Antiferromagnetic spin-1 bosons on the square lattice at filling 1/2

Each site of the infinite square lattice holds any number of spin-1 bosons, with Cartesian components a, b, c, total number n and total spin S. A site has 4 neighbours.
H = −Σ_⟨ij⟩ K_ij + Σ u_i, with K_ij = a_i†a_j + b_i†b_j + c_i†c_j + h.c. and u = 6n(n − 1) + (3/2)(S² − 2n).
Bound e, the lowest energy per site at mean density ⟨n⟩ = 1/2.

Bounds and percentage ranges are rounded outwards (lower ends down, upper ends up). Gaps and other percentages come from the printed numbers.

Anderson's bound writes H as a sum of overlapping cluster Hamiltonians h, each at least its lowest level. A chemical potential handles the density: replacing u by v = u + 2n shifts e by 1. Each h conserves N = Σ n, so small N can be diagonalized (levels at or near the minimum are rounded down, to certified floors). For the tail of large N, h is bounded by a sum of one-site floors, since ±K_ij ≤ n_i + n_j, and S² ≥ 0 gives u ≥ −9n + 6n².
A bond has h = −K₁₂ + ¼(v₁ + v₂). For N = 0…3 the lowest levels are 0, −0.5001, −0.386, 1.295. For whole n the floor is 1.5n² − 2.75n ≥ 2n − 3.5 on each end, so h ≥ 2N − 7, which is at least 1 from N = 4 on. So e ≥ −1 + 2 × (−0.5001) ≥ −2.001.

Trial states bound e from above. The best Gutzwiller product of one-site states that was found has probabilities P(0), P(1), … ≈ 0.528, 0.444, 0.028, <0.001, … with a condensate amplitude of 0.64. From its unrounded amplitudes, on-site energy 0.27 and hopping −1.633 give e ≤ −1.363. Products of clusters of 2 sites, holding 1/4 of the bonds, give −1.377.

In the table, a cluster's bonds first have equal weights within a class, each with its share of its ends. Then each u, n and bond gets its own weight. The chemical potential is optimized for every entry. Sectors up to the listed N are certified one by one, on symmetric states, which hold the lowest level by Perron–Frobenius. A star is all the bonds at one site. Gaps from the reweighted bounds to −1.377 are relative to T = 1.64, the size of the hopping energy in the cluster product.
clusters | sites | N ≤ | states in the largest sector | e ≥ (equal) | e ≥ (reweighted) | gap | seconds
bonds | 2 | 11 | 2184 | −2.001 | −2.001 | 38% | 0.4
pairs of adjacent bonds | 3 | 7 | 3312 | −1.769 | −1.768 | 24% | 0.4
4-rings | 4 | 8 | 10410 | −1.755 | −1.755 | 23% | 1
stars | 5 | 10 | 110685 | −1.632 | −1.625 | 15% | 31

Once averaged over the lattice's symmetries, a state has the same ⟨n⟩, ⟨u⟩ and ⟨K⟩ throughout each class, and reweighting exploits that. The optimum of the equally weighted stars has these uncertified averages:
part | averages | its best share of the class's u or K
α: 1 site of degree 4 | ⟨n⟩ = 0.55, ⟨u⟩ = 0.244 | 0.54
β: 4 sites of degree 1 | ⟨n⟩ = 0.45, ⟨u⟩ = 0.156 | 0.46
4 bonds α–β | ⟨K⟩ = 0.92 | 1.00
After reweighting, ⟨u⟩ = 0.201 on sites and ⟨K⟩ = 0.91 on bonds. Leaving the weights of n or of u unoptimized gives −1.628 or −1.625. With all weights free, also making equivalent sites agree on every P(n) up to n = 4 gives −1.624. At the reweighted optimum (−1.625) the 5-site cluster has N = 2 and 3 with weights 0.50 and 0.50, and P(n) ≈ 0.529, 0.443, 0.028, <0.001, … on a site of degree 4, against 0.528, 0.445, 0.027, <0.001, … in the cluster product. Thus −1.624 ≤ e ≤ −1.377, and the Gutzwiller bound is too high by 0.85% to 16% of T.

With the hopping scaled by s, using reweighted 4-rings:
s | e ≥ | Gutzwiller e ≤
1/4 | −0.389 | −0.275
1/2 | −0.823 | −0.600
3/4 | −1.282 | −0.967
5/4 | −2.235 | −1.781
3/2 | −2.721 | −2.214
2 | −3.701 | −3.112
As e is concave in s, the true hopping energy at s = 1 is at least (−3.701 + 1.377)/1 = −2.324 and at most (−1.377 + 0.389)/0.75 < −1.317.